Beyond T2 with three-electron density matrices: formaldonitrone (H₂CNHO) with N–O at 2.1 Å, (6e, 6o)

The model geometry is planar Cs, with these bond lengths in Å: C–N 1.30; N–O 1.24; C–H1 1.08; C–H2 1.08; N–H3 1.03. Angles: O–N–C 129°, H1–C–N 118°, H2–C–N 118°, H3–N–C 115°. Dihedral: H1–C–N–O 0°. From there N–O is set to 2.1 Å, the pieces moving rigidly. H is the Coulomb Hamiltonian of 6 electrons in the 6 natural orbitals of a ¹A′ CASSCF/cc-pVDZ solution, with 9 inner orbitals (8 a′, 1 a″) kept full. This finite model is defined by its integrals in double precision, and its lower bounds say nothing about the continuum.

Orbitals (Cs labels; main atomic weights):
1 (a′): σ(C–H2); H2 1s 41%, C 2p 40%
2 (a′): σ(N–O); N 2p 58%, N 2s 22%
3 (a″): π(C–N); N 2p 57%, C 2p 43%
4 (a″): π*(C–N); C 2p 56%, N 2p 43%
5 (a′): σ*(N–O); O 2p 57%, N 2p 11%, non-valence 25%
6 (a′): σ*(C–H2); H2 1s 52%, C 2p 22%

The determinant Φ with occupations |222000⟩ lies at −168.7250 hartree. E is H's lowest singlet eigenvalue, in millihartree (mEh) from there, and −E will be called the correlation energy. How much of the gap that the two-electron conditions leave do the four three-electron conditions close, and which of them matter?

Energy bounds are rounded outwards (lower ones down, upper ones up). The gaps and percentages that follow come from the printed numbers.

⟨H⟩ is linear in the one- and two-electron density matrices (the moments), so its minimum under conditions that every state obeys is a lower bound, here certified in interval arithmetic. The minimizing moments are called the optimum. With annihilators a, occupations n = a†a and their total N, ⟨B†B⟩ ≥ 0 for any linear combination B of monomials aa (D), a†a† (Q) or a†a (G). For aaa (T1) or a†aa (T2), the three-electron terms cancel in ⟨B†B + BB†⟩ ≥ 0. The moments are spin-invariant, and obey the sum rules ⟨X(N − 6)⟩ = ⟨XS_z⟩ = 0 for X = 1 or a†a.

Full CI (95 ¹A′ functions) gives a state Ψ with the leading weights |222000⟩ 0.930, |220200⟩ 0.038, |202020⟩ 0.012, |211110⟩ 0.0076, |022002⟩ 0.0067, |121101⟩ 0.0015. Ψ proves E ≤ −83.5230 and is numerically exact, so a lower bound's gap to that is its own slack. With two-electron moments alone:
conditions | E ≥ | gap | gap over −E | seconds
DQG | −89.61 | 6.087 | 7.3% | 0.1
DQG+T1 | −84.850 | 1.327 | 1.6% | 0.3
DQG+T1+T2 | −83.751 | 0.228 | 0.27% | 1.0

T1 and T2 each ask only that a sum of two squares be positive. With three-electron moments as further unknowns, each square can be held positive alone: ⟨B†B⟩ ≥ 0 for B of type aaa (D3) and a†a†a† (Q3), which add up to T1, and a†aa (E3) and a†a†a (F3), which add up to T2. The sum rules, now also with X = a†a†aa, tie the 20 electron triples to the 15 pairs. The unknowns grow from 204 to 1,579, and the new conditions are matrices of these sizes, by spatial symmetry.
operators | a′ | a″
D3, Q3, spin 1/2 | 36 | 34
D3, Q3, spin 3/2 | 8 | 12
E3, F3, spin 1/2 | 112 | 104
E3, F3, spin 3/2 | 44 | 46

Each line below adds some of them to DQG+T1+T2. An eigenvalue is the least value of a condition's mean square over B with coefficients of norm 1, and the last column has those below −10⁻⁵ of the conditions left out, at the optimum found. That optimum is uncertified. Its three-electron moments do not enter ⟨H⟩ and need not be unique, so one violated inequality can sometimes be mended at no cost, even where the whole condition cannot.
added | E ≥ | gap over −E | share of the DQG+T1+T2 gap closed | seconds | eigenvalues
D3 and Q3 | −83.750 | 0.27% | 0.4% | 8.4 | E3 −0.0014, F3 −0.0015
E3 | −83.5366 | 0.016% | 94% | 6.7 | Q3 −0.00030, F3 −0.00039
F3 | −83.5329 | 0.012% | 96% | 6.7 | D3 −0.00031, E3 −0.00032
E3 and F3 | −83.5253 | 0.0028% | 99% | 12 | –
all four | −83.5251 | 0.0025% | 99.1% | 13 | –

With D3 and Q3, the optimum violates F3, for example on orbitals 1 [σ(C–H2)], 3 [π(C–N)] and 6 [σ*(C–H2)]. Take B₁ = a†₃↑a†₆↑a₁↓ and B₂ = a†₁↑a†₃↑a₆↓.
rounded mean of | Ψ | optimum
B₁†B₁ = n₁↓(1−n₃↑)(1−n₆↑) = n₁↓ − n₁↓n₃↑ − n₁↓n₆↑ + n₁↓n₃↑n₆↑ | 0.04279 | 0.04297
B₂†B₂ = (1−n₁↑)(1−n₃↑)n₆↓ | 0.00036 | 0.00026
B₁†B₂ = (1−n₃↑)a†₁↑a†₁↓a₆↓a₆↑ | −0.00382 | −0.00380
In the last column the cross term's size exceeds the Cauchy–Schwarz limit √(0.04297×0.00026) = 0.00334. For B = B₁ + 9B₂, ⟨B†B⟩ = 0.04297 + 81×0.00026 − 18×0.00380 = −0.00437, against 0.00319 in Ψ. T2 lets this pass, because the optimum's ⟨BB†⟩ is about 75, which makes up for it. Imposing this 2×2 block alone gains next to nothing.

With F3, the optimum violates E3, for example on orbitals 2 [σ(N–O)], 3 [π(C–N)], 4 [π*(C–N)], 5 [σ*(N–O)] and 6 [σ*(C–H2)]. Take B₁ = a†₃↓a₂↓a₂↑, B₂ = a†₄↓a₅↓a₅↑, B₃ = a†₃↓a₅↓a₅↑ and B₄ = a†₃↓a₆↓a₆↑.
rounded mean of | Ψ | optimum
B₁†B₁ = n₂↑n₂↓(1−n₃↓) = n₂↑n₂↓ − n₂↑n₂↓n₃↓ | 0.039240 | 0.039244
B₂†B₂ = (1−n₄↓)n₅↑n₅↓ | 0.012075 | 0.012079
B₃†B₃ = (1−n₃↓)n₅↑n₅↓ | 0.000941 | 0.000943
B₄†B₄ = (1−n₃↓)n₆↑n₆↓ | 0.000376 | 0.000377
B₁†B₂ = a†₂↑a†₂↓a₃↓a†₄↓a₅↓a₅↑ = −a†₂↑a†₂↓a†₄↓a₅↓a₅↑a₃↓ | 0.001252 | 0.001257
B₁†B₃ = (1−n₃↓)a†₂↑a†₂↓a₅↓a₅↑ | −0.005832 | −0.005826
B₁†B₄ = (1−n₃↓)a†₂↑a†₂↓a₆↓a₆↑ | −0.000238 | −0.000256
B₂†B₃ = −n₅↑n₅↓a†₃↓a₄↓ | 0.000510 | 0.000507
B₂†B₄ = a†₅↑a†₅↓a₄↓a†₃↓a₆↓a₆↑ = −a†₃↓a†₅↑a†₅↓a₆↓a₆↑a₄↓ | 0.000040 | 0.000202
B₃†B₄ = (1−n₃↓)a†₅↑a†₅↓a₆↓a₆↑ | 0.000042 | −0.000095
For B = 2B₁ − B₂ + 13B₃ + 5B₄, the last column gives ⟨B†B⟩ = 4×0.039244 + 0.012079 + 169×0.000943 + 25×0.000377 − 4×0.001257 − 52×0.005826 − 20×0.000256 − 26×0.000507 − 10×0.000202 − 130×0.000095 = −0.002805, against 0.016232 in Ψ. T2 lets this pass, because the optimum's ⟨BB†⟩ is about 177, which makes up for it. Imposing this 4×4 block alone gains next to nothing.

The optima can be compared with Ψ. In this selection, n with no arrow counts both spins, and S is an orbital's spin.
rounded mean of | Ψ | all four | DQG+T1+T2 | DQG
n₁ | 1.982 | 1.982 | 1.982 | 1.979
n₂ | 1.964 | 1.964 | 1.963 | 1.959
n₃ | 1.912 | 1.912 | 1.912 | 1.905
n₄ | 0.090 | 0.090 | 0.090 | 0.096
n₅ | 0.035 | 0.035 | 0.035 | 0.040
n₆ | 0.018 | 0.018 | 0.018 | 0.020
a†₄↑a†₄↓a₃↓a₃↑ | −0.193 | −0.193 | −0.193 | −0.199
a†₅↑a†₅↓a₂↓a₂↑ | −0.112 | −0.112 | −0.112 | −0.121
a†₆↑a†₆↓a₁↓a₁↑ | −0.084 | −0.084 | −0.084 | −0.089
S₃·S₄ | −0.005 | −0.005 | −0.005 | −0.005
S₂·S₅ | −0.004 | −0.004 | −0.004 | −0.005

So −83.5251 ≤ E ≤ −83.5230. The three-electron conditions divide the gap by about 0.228/0.0021 = 109, for 13 times the run time.